A sum of squares for two coupled anharmonic coordinates

A particle in two dimensions has H = −∇² + V with V = x⁴ + y⁴/2 + 2x²y − xy/2 + 9y² (ħ²/2m = 1). E₀ is its lowest energy. Enclose E₀ between a sum of squares and a Gaussian.

Bounds are rounded outwards (lower ones down, upper ones up). Gaps and percentages come from the rounded numbers as printed.

For any real vector field W, H = ΣAᵢ†Aᵢ + U with Aᵢ = ∂ᵢ + Wᵢ and U = V + div W − |W|². So E₀ ≥ min U.

W = (x, y) has div W = 2 and |W|² = x² + y², so
  U = x⁴ + y⁴/2 + 2x²y − x² − xy/2 + 8y² + 2
    = (x² − y²/2 + y − 1/2)² + (1/4)(y² + 2y)² + (xy − 1/4)² + (11/2)(y + 1/11)² + 289/176
and E₀ ≥ 289/176 > 1.64.

W = (2x/3, 8y/3) has div W = 10/3 and |W|² = 4x²/9 + 64y²/9, so
  U = x⁴ + y⁴/2 + 2x²y − 4x²/9 − xy/2 + 17y²/9 + 10/3
    = (x² − y²/4 + y − 2/9)² + (7/16)(y² + 4y/7 − 16/63)² + (1/2)(xy − 1/2)² + (6/7)(y + 1/3)² + 1967/648
and E₀ ≥ 1967/648 > 3.03.

Upper bound. Let ψ² be Gaussian with covariance C = [[α, κ], [κ, β]] and mean (x₀, y₀), so that its kinetic energy is tr C⁻¹/4. Here ⟨V⟩ = x₀⁴ + 6x₀²α + 3α² + y₀⁴/2 + 3y₀²β + 3β²/2 + 2x₀²y₀ + 4x₀κ + 2y₀α − x₀y₀/2 − κ/2 + 9y₀² + 9β. With α = 1/3, β = 1/6, κ = 0, x₀ = 0 and y₀ = 0, E₀ ≤ (3/4 + 3/2) + (1/3 + 1/24 + 3/2) = 33/8 < 4.13.

So 3.03 ≤ E₀ ≤ 4.13, a gap of 27% of the zero-point energy (4.07). Numerically (uncertified) E₀ ≈ 4.073. On the same scale the lower bounds 1.64 and 3.03 miss it by 60% and 26%, and the upper by 1.4%.